Sobolev's inequality for an ellipsoidal well

A particle in three dimensions has H = −∇² − λv (ħ²/2m = 1), with v = s²/(s² + 1)⁴ and s² = x² + 4y² + z². Enclose the coupling λ* above which it binds.

Bounds are rounded outwards (lower ones down, upper ones up). Their gap and ratio come from the rounded numbers as printed.

Sobolev's inequality ∫|∇ψ|² ≥ 3(π/2)^(4/3)‖ψ‖₆² and Hölder's exclude binding while λ(∫v^(3/2))^(2/3) ≤ 3(π/2)^(4/3). The form s² has the matrix [[1, 0, 0], [0, 4, 0], [0, 0, 1]], with determinant 4 and trace 6. As ∫s²v^(3/2) ds = 1/60, ∫v^(3/2) = 4π·(1/60)/√4 = π/30, and λ* ≥ 3(225π²/4)^(1/3) > 24.65.

For a trial function f(s), cut off far out, |∇s|² averages to a third of the trace. Here f = 1/√(s² + 1) has ∫s²f′² ds = 3π/16 and ∫s²vf² ds = 3π/256, so λ* ≤ 2·(3π/16)/(3π/256) = 32.

So 24.65 ≤ λ* ≤ 32.00, a gap of 23% of the upper bound. The bounds' ratio is 1.30, of which a factor 1.26 is the arithmetic over the geometric mean of the matrix's eigenvalues.